Testing a local energy with a kink for a linear-plus-quadratic potential on the line

(a) A particle on the line has H = −d²/dx² + V with V = x²/2 − |x|/2 (ħ²/2m = 1). E₀ is its lowest energy. It is claimed that ξ = exp(|x| − 7x²/20) has Hξ/ξ ≥ C = −3/10 for x ≠ 0, and hence that E₀ ≥ C. Check the argument and its conclusion.
(b) As in (a), with V = 2x² − |x|/2, ξ = exp(|x| − 7x²/10) and C = 2/5.
(c) As in (a), with V = 9x² − |x|/2, ξ = exp(|x| − 3x²/2) and C = 2.

Bounds are rounded outwards (lower ones down, upper ones up). Gaps and percentages come from the rounded numbers as printed.

(a) The ground state has no node, so work among even states. By symmetry all formulas are written for x > 0.

With W = −ξ′/ξ = 7x/10 − 1 and U = V + W′ − W²,
  W′ = 7/10 and W² = 49x²/100 − 7x/5 + 1
  U = x²/100 + 9x/10 − 3/10
  U + 3/10 = x²/100 + 9x/10 ≥ 0
so the premise is right. But W jumps from 1 to −1 at the origin, which adds −2δ(x) to U. The argument proves only H + 2δ(x) ≥ −3/10.

For real W(x), integrating ‖ψ′ + Wψ‖² by parts gives H = A†A + U, with A = d/dx + W and U = V + W′ − W² (W(0) = 0 leaves no boundary term). As A†A ≥ 0, E₀ ≥ inf U, and a number lies under U if the difference can be written with no negative term. With W = ax, U = (1/2 − a²)x² − x/2 + a, and inf U is largest near a = 0.500. For W = x/2,
  W′ = 1/2 and W² = x²/4
  U = x²/4 − x/2 + 1/2
  U − 1/4 = x²/4 − x/2 + 1/4 = (1/4)(x − 1)² ≥ 0
so E₀ ≥ 1/4 = 0.25. That exceeds C, so the conclusion happens to be true.

Upper bound. The mean energy of any trial state is at least E₀. The state ψ = e^(−a²x²/2) has ⟨xⁿ⁺²⟩/⟨xⁿ⟩ = (n + 1)/(2a²) and ⟨x⟩ = 1/(√π·a), and kinetic energy a²/2. So ⟨H⟩ = a²/2 + 1/(4a²) − 1/(2√π·a), which has a minimum near a = 0.735, and a = 3/4 gives E₀ ≤ 9/32 + 4/9 − 2/(3√π) < 0.3496.

So 0.2500 ≤ E₀ ≤ 0.3496, a gap of 21% of the zero-point energy (0.472). Numerically (uncertified) E₀ ≈ 0.34727. On the same scale the lower bound misses it by 21%, and the upper by 0.49%. C = −0.3 lies below the numerical E₀ by 137% of that scale.

(b) With W = −ξ′/ξ = 7x/5 − 1 and U = V + W′ − W²,
  W′ = 7/5 and W² = 49x²/25 − 14x/5 + 1
  U = x²/25 + 23x/10 + 2/5
  U − 2/5 = x²/25 + 23x/10 ≥ 0
so the premise is right. But W jumps from 1 to −1 at the origin, which adds −2δ(x) to U. The argument proves only H + 2δ(x) ≥ 2/5.

With W = ax, U = (2 − a²)x² − x/2 + a, and inf U is largest near a = 1.27. For W = 5x/4,
  W′ = 5/4 and W² = 25x²/16
  U = 7x²/16 − x/2 + 5/4
  U − 31/28 = 7x²/16 − x/2 + 1/7 = (7/16)(x − 4/7)² ≥ 0
so E₀ ≥ 31/28 > 1.1071. That exceeds C, so the conclusion happens to be true.

Upper bound. The state ψ = e^(−a²x²/2) has ⟨xⁿ⁺²⟩/⟨xⁿ⟩ = (n + 1)/(2a²) and ⟨x⟩ = 1/(√π·a), and kinetic energy a²/2. So ⟨H⟩ = a²/2 + 1/a² − 1/(2√π·a), which has a minimum near a = 1.14, and a = 9/8 gives E₀ ≤ 81/128 + 64/81 − 4/(9√π) < 1.1722.

So 1.1071 ≤ E₀ ≤ 1.1722, a gap of 5.4% of the zero-point energy (1.20). Numerically (uncertified) E₀ ≈ 1.17148. On the same scale the lower bound misses it by 5.4%, and the upper by 0.060%. C = 0.4 lies below the numerical E₀ by 64% of that scale.

(c) With W = −ξ′/ξ = 3x − 1 and U = V + W′ − W²,
  W′ = 3 and W² = 9x² − 6x + 1
  U = 11x/2 + 2
  U − 2 = 11x/2 ≥ 0
so the premise is right. But W jumps from 1 to −1 at the origin, which adds −2δ(x) to U. The argument proves only H + 2δ(x) ≥ 2.

With W = ax, U = (9 − a²)x² − x/2 + a, and inf U is largest near a = 2.90. For W = 23x/8,
  W′ = 23/8 and W² = 529x²/64
  U = 47x²/64 − x/2 + 23/8
  U − 223/80 = 47x²/64 − x/2 + 7/80 = (5/7)(x − 7/20)² + 9x²/448 ≥ 0
so E₀ ≥ 223/80 = 2.7875. That exceeds C, so the conclusion happens to be true.

Upper bound. The state ψ = e^(−a²x²/2) has ⟨xⁿ⁺²⟩/⟨xⁿ⟩ = (n + 1)/(2a²) and ⟨x⟩ = 1/(√π·a), and kinetic energy a²/2. So ⟨H⟩ = a²/2 + 9/(2a²) − 1/(2√π·a), which has a minimum near a = 1.71, and a = 17/10 gives E₀ ≤ 289/200 + 450/289 − 5/(17√π) < 2.83616.

So 2.78750 ≤ E₀ ≤ 2.83616, a gap of 1.7% of the zero-point energy (2.84). Numerically (uncertified) E₀ ≈ 2.835947. On the same scale the lower bound misses it by 1.7%, and the upper by 0.0075%. C = 2 lies below the numerical E₀ by 29% of that scale.